Sums of squares for a spin-½ chain with XZ and X terms

Each site n ∈ ℤ has a spin ½, with Pauli matrices Xₙ, Yₙ, Zₙ, and

H = Σₙ [XₙZₙ₊₁ + Xₙ].

Bound the ground-state energy per site, e, by writing H as a constant plus squares.

Bounds are rounded outwards (lower ones down, upper ones up), but values after ≈ are rounded to the nearest. Gaps come from the printed numbers.

Term by term, e ≥ −2. Anticommuting terms do better: (X₁Z₂ + X₂)² = 2, so e ≥ −√2 ≥ −1.415.

A square A†A has a nonnegative mean, and a Pauli string's lies in [−1, 1]. Write ≃ for equality once summed over translates.
A = 8 − 2iX₁Y₂ + 9iX₂Y₃ + 12X₂Z₃ + 3X₃Z₄ has A†A = 302 + 216X₃ + 192X₂Z₃ + 48X₃Z₄ + 48X₁Z₂Z₃ − 54X₂Z₃Z₄ ≃ 302 + 216X₁ + 240X₁Z₂ − 6X₁Z₂Z₃.
The summand of H is then ≃ (1/240) A†A − 151/120 + (1/10) X₁ + (1/40) X₁Z₂Z₃, so e ≥ −151/120 − 1/10 − 1/40 = −83/60 ≈ −1.3833.

A better choice:
B = 8 + 8X₂ + 3iY₂ + 3X₁Z₂ has B†B = 146 + 128X₂ − 48Z₂ + 18X₁X₂ + 48X₁Z₂ ≃ 146 + 128X₁ − 48Z₁ + 18X₁X₂ + 48X₁Z₂.
C = 5 + 3X₂ − iY₃ + 3X₁Z₂ + 2X₂Z₃ has C†C = 48 + 30X₂ + 12Z₃ + 30X₁Z₂ − 4X₂X₃ + 20X₂Z₃ ≃ 48 + 30X₁ + 12Z₁ − 4X₁X₂ + 50X₁Z₂.
The summand of H is then ≃ (1/248) B†B + (1/62) C†C − 169/124 − (1/124) X₁X₂, so e ≥ −169/124 − 1/124 = −85/62 ≈ −1.3710.

Matrix-product states of bond dimension χ give e ≤ −1.337265 (χ = 2) and −1.337302 (χ = 4 to 32). From its unrounded means, the best has ⟨B†B⟩ = 3.18 and ⟨C†C⟩ = 1.117. With their weights these contribute 0.0128 + 0.0180 = 0.0308 to its excess of about 0.0337 over −85/62, and the leftover strings the rest. The best product state found has −1.299038, which puts the correlation energy at about 0.038264. Gaps to −1.337302 below are fractions of that.

A semidefinite program finds the best squares built from all strings, of limited length, in a window of sites, with leftover terms of H bounded by their size:

most factors | most sites spanned | window | strings | e ≥ | gap | time
1 | 1 | 4 | 13 | −1.372 | 91% | 0.01 s
1 | 1 | 12 | 37 | −1.368 | 80% | 0.02 s
2 | 2 | 4 | 40 | −1.33813 | 2.2% | 0.02 s
2 | 2 | 10 | 112 | −1.337333 | 0.081% | 0.3 s
2 | 3 | 6 | 100 | −1.337333 | 0.081% | 0.2 s
3 | 3 | 4 | 112 | −1.33813 | 2.2% | 0.1 s
3 | 3 | 6 | 208 | −1.337332 | 0.078% | 2 s
2 | 3 | 10 | 184 | −1.337306 | 0.010% | 3 s

So −1.337306 ≤ e ≤ −1.337302. The lower bound comes from the row (2, 3, 10), by a separate certificate that is not printed.

uncertified mean | best row's optimum | trial state
XₙZₙ₊₁ | −0.513 | −0.513
Xₙ | −0.824 | −0.824
Zₙ | 0.508 | 0.508
XₙXₙ₊₁ | 0.650 | 0.650